Second-order perturbation theory made rigorous: a lower bound on the ³S° energy of Ni²²⁺

In Ni²²⁺, N = 6 electrons move around a fixed nucleus of charge Z = 28. In atomic units their nonrelativistic Hamiltonian is H = Σ h_i + Σ 1/r_ij, with h = −½∇² − Z/r and the second sum over the 15 pairs. We bound E, the lowest energy with total spin S = 1, orbital angular momentum L = 0 and odd parity, in the continuum and not just in a basis set. H conserves those and the z components of S and L, so we fix them all. States and levels of H always mean those of this sector. Working is shown rounded, but the final bounds have been verified in interval arithmetic from the exact integrals. Bounds on E are rounded outwards, and the windows between them come from the printed numbers. Some other working uses unrounded values, so its last digits may not match, and a number printed as zero may only be small.

Shells and pairs
The levels of h are −Z²/2n², which is −392 for the K shell (1s) and −98 for the L shell (2s and 2p). Call everything orthogonal to them external, or X. There h ≥ −Z²/18 = −43.6. The lowest occupation of the shells is K²L⁴, with a one-electron energy of −(3/2)Z² = −1176. Its only ³S° term comes from the configuration 1s² 2s 2p³. Call it Φ. Here are the hydrogenic pair states ψ, with the mean number of pairs that Φ has in each. The last column is the squared norm of the part of ψ/r₁₂ in which both electrons are external.
pair | number | ⟨r₁₂⟩ | ⟨1/r₁₂⟩ | both external
1s² ¹S | 1 | 0.07812 | 17.50 | 150
1s2s ¹S | 1/2 | 0.2204 | 6.491 | 28.5
1s2s ³S | 3/2 | 0.2236 | 5.262 | 0.775
1s2p ¹P° | 3/2 | 0.1824 | 7.276 | 14.8
1s2p ³P° | 9/2 | 0.1922 | 6.320 | 3.44
2s² ¹S | 0 | 0.3023 | 4.211 | –
2s2p ¹P° | 2 | 0.2402 | 5.359 | 10.1
2s2p ³P° | 1 | 0.3181 | 3.719 | 1.25
2p² ¹S | 0 | 0.2440 | 6.070 | –
2p² ³P | 3 | 0.2578 | 4.594 | 2.83
2p² ¹D | 0 | 0.2523 | 5.184 | –
The pairs 2s² ¹S and 2p² ¹S have the same symmetry. The element between them is 0.06742 for r₁₂.

The upper bound
Summed over the pairs, the repulsion is 17.50 + (1/2)·6.491 + (3/2)·5.262 + (3/2)·7.276 + (9/2)·6.320 + 2·5.359 + 3.719 + 3·4.594 = 96.2, so the hydrogenic state has the energy −1079.8. With Z − q in place of Z in its orbitals, it has −(3/2)(Z² − q²) + 3.436(Z − q). That is least at q = 1.15, and gives E ≤ −1081.7. Hydrogenic orbitals with the separate charges 27.6 for 1s, 26.3 for 2s and 25.4 for 2p, made orthogonal in order of n, give E ≤ −1083.0.

Floors under the other states
Bazley's inequality says that 1/r₁₂ ≥ Π(Π r₁₂ Π)⁻¹Π for any projector Π on pair states. For each pair we may choose Π according to where the other electrons are, since that commutes with everything that acts on the pair. Take Π to project on the KK, KL or LL pair states, whichever makes the number of K electrons 2. The resulting Hamiltonian conserves the occupation of the shells. With two K electrons, each pair within the K and L shells keeps a repulsion of 1/⟨r₁₂⟩. The exception is 2s² ¹S with 2p² ¹S, whose 2 × 2 matrix has to be inverted. That gives them 3.525 and 4.367, with −0.9739 between them. All other pairs keep nothing.

In K²L³X, the K and L electrons must have spin 1/2 or 3/2. Of such terms, 1s² 2s² 2p with 1s² 2p³ ²P° keeps the least repulsion, 12.80 + 4.538 + 3·4.472 + (1/2)·5.481 + (3/2)·5.203 + 3.525 + (1/2)·4.163 + (3/2)·3.144 = 51.6 in 1s² 2s² 2p, likewise 56.5 in 1s² 2p³, and −0.8 between them. The lower eigenvalue of that matrix is 51.5. In the same way, each other occupation that occurs in the sector has a floor under its energy.
occupation | one-electron energy ≥ | lowest term | repulsion kept | floor
K²L³X | −1121.6 | 1s² 2s² 2p with 1s² 2p³ ²P° | 51.5 | −1070.1
K²L²X² | −1067.1 | 1s² 2s² with 1s² 2p² ¹S | 34.1 | −1033.1
KL⁵ | −882.0 | – | 0 | −882.0
KL⁴X | −827.6 | – | 0 | −827.6
KL³X² | −773.1 | – | 0 | −773.1
L⁵X | −533.6 | – | 0 | −533.6
L⁴X² | −479.1 | – | 0 | −479.1
Of the remaining occupations that symmetry doesn't rule out, K²LX³ has the lowest floor, −990.9.
Φ itself keeps a repulsion of 76.5, for an energy of −1099.5. So far, then, E ≥ −1099.5.

Treating Φ exactly
We needn't give up any repulsion in Φ. Let μ = ⟨Φ|H|Φ⟩ = −1079.8, and let R = (H − μ)Φ be the residual. Divide the states orthogonal to Φ into parts, such that H is at least the operator that equals μ + g_c on part c, and let w_c be the squared norm of R in that part. For a state aΦ + Σ χ_c, completing the square in each χ_c gives
⟨H − μ + x⟩ ≥ x|a|² + Σ [2 Re(a⟨χ_c|R⟩) + (x + g_c)|χ_c|²] ≥ [x − Σ w_c/(x + g_c)]|a|².
So E ≥ μ − x whenever every x + g_c is positive and x ≥ Σ w_c/(x + g_c). This is the Feshbach–Schur, or Löwdin, bound. Each gap g_c is a floor less μ.

Since Φ is an eigenstate of Σ h_i, R is just the part of (Σ 1/r_ij)Φ that is orthogonal to Φ. Its weight in KL³X² is (1/2)·28.5 + (3/2)·0.775 + (3/2)·14.8 + (9/2)·3.44 = 53.1. Its weight in K²L³X can be estimated from the spherical mean Y(r) of the potential that an outer electron feels from the others. The external part of Y times its orbital has a squared norm of ⟨Y²⟩ less the part within K and L, which is 770.3 − 676.4 = 93.9 for 2s and 889.6 − 801.3 = 88.3 for 2p. That adds up to 359 over the outer electrons, and with exchange and the other moves it is 295. Its whole squared norm is the variance σ² = 630, and the lowest gap is g = 9.7. Temple's inequality would give x = σ²/g = 64.8. Our inequality with a single part needs x(x + 9.7) = 630, or x = 20.7. But not all of R lies at the lowest floor. With one part for each occupation, x = 13.8:
part | weight w | gap g | w/(x + g)
K²L³X | 295 | 9.7 | 12.5
K²L²X² | 29.9 | 46.7 | 0.5
KL⁵ | 24.1 | 197.8 | 0.1
KL⁴X | 73.0 | 252.2 | 0.3
KL³X² | 53.1 | 306.7 | 0.2
L⁵X | 4.90 | 546.2 | 0.0
L⁴X² | 150 | 600.7 | 0.2

Step 1
We can divide a part further by the hydrogenic shell n of its external electrons, counting the continuum as n = ∞. Beyond shell n, each has h ≥ −Z²/2(n + 1)². At each step we try separating the next shell wherever we can, as far as n = 4 for one external electron and n = 3 for two.

Fixing the angular momentum l of a lone external electron fixes the parity of the others and limits their L, which can rule out their lowest term. In each part of K²L³X that isn't yet divided by l, we try separating the l with the most weight among those that would raise the floor.

The Hamiltonian H′ behind the floors discards D = H − H′ ≥ 0, whose mean in Φ is Δ = 96.2 − 76.5 = 19.7. With P = |Φ⟩⟨Φ|, our bound amounts to dropping (1 − P)D(1 − P). If we drop (1 − τP)D(1 − τP) instead, R is multiplied by τ, and Φ loses (1 − τ)²Δ. Writing s = Σ w_c/(x + g_c), the condition becomes x ≥ (1 − τ)²Δ + τ²s, which at the best τ is x ≥ sΔ/(s + Δ).

Of the seven divisions that we try, we list the best two.
try | x falls by
separate n = 3 in K²L³X | 2.8
separate l = 1 in K²L³X | 0.4
use the discarded repulsion | 4.7
So we use the discarded repulsion. Then x = 9.1, with s = 17.0.

Step 2
Of the seven divisions that we try, we list the best three.
try | x falls by
separate n = 3 in K²L³X | 1.5
separate l = 1 in K²L³X | 0.2
separate n = 3 in K²L²X² | 0.0
So we separate n = 3 in K²L³X. Then x = 7.6, with:
part | weight w | gap g | w/(x + g)
K²L³X with n = 3 for X | 100 | 9.7 | 5.8
K²L³X with n ≥ 4 for X | 195 | 28.8 | 5.3

Step 3
The floors don't need any repulsion in Φ. So where Π would put a pair's electron back in the L shell to make K²L⁴, we can instead project on pairs with that electron in shell n = 3. The largest eigenvalue of r₁₂ is under 13.62/Z with a K partner and 16.81/Z with an L partner, so that shell's floor in K²L³X rises by 28(2/13.62 + 3/16.81) = 9.1. But Φ then keeps only its KK repulsion, so Δ grows to 83.4.

Of the eight divisions that we try, we list the best three.
try | x falls by
separate l = 1 in K²L³X with n = 3 for X | 0.1
separate n = 4 in K²L³X | 0.3
separate n = 3 in K²L²X² | 0.1
let the n = 3 electron of K²L³X feel the repulsion | −1.4
So we separate n = 4 in K²L³X. Then x = 7.3, with:
part | weight w | gap g | w/(x + g)
K²L³X with n = 4 for X | 28.2 | 28.8 | 0.8
K²L³X with n ≥ 5 for X | 166 | 37.6 | 3.7

Step 4
Of the eight divisions that we try, we list the best three.
try | x falls by
separate l = 1 in K²L³X with n = 3 for X | 0.1
separate l = 1 in K²L³X with n ≥ 5 for X | 0.0
separate n = 3 in K²L²X² | 0.1
let the n = 3 electron of K²L³X feel the repulsion | −1.1
We keep a try only if it lowers x by at least 0.2, before rounding. Here none does, so we stop.

The proof
Take x = 7.4. The lowest gap of any state is 9.7, so every x + g_c is positive, and Σ w_c/(x + g_c) = 100.20/17.124 + 28.177/36.180 + 166.39/45.000 + 29.851/54.128 + 24.057/205.19 + 72.977/259.63 + 53.085/314.08 + 4.9002/553.63 + 150.20/608.08 = 11.70. With Δ = 19.70, that makes sΔ/(s + Δ) = 7.34 ≤ x. So E ≥ μ − 7.4, with μ ≥ −1079.8.

Result
−1087.2 ≤ E ≤ −1083.0. The window of 4.2 is 4.4% of the hydrogenic state's repulsion, where Bazley's inequality alone left 16.5.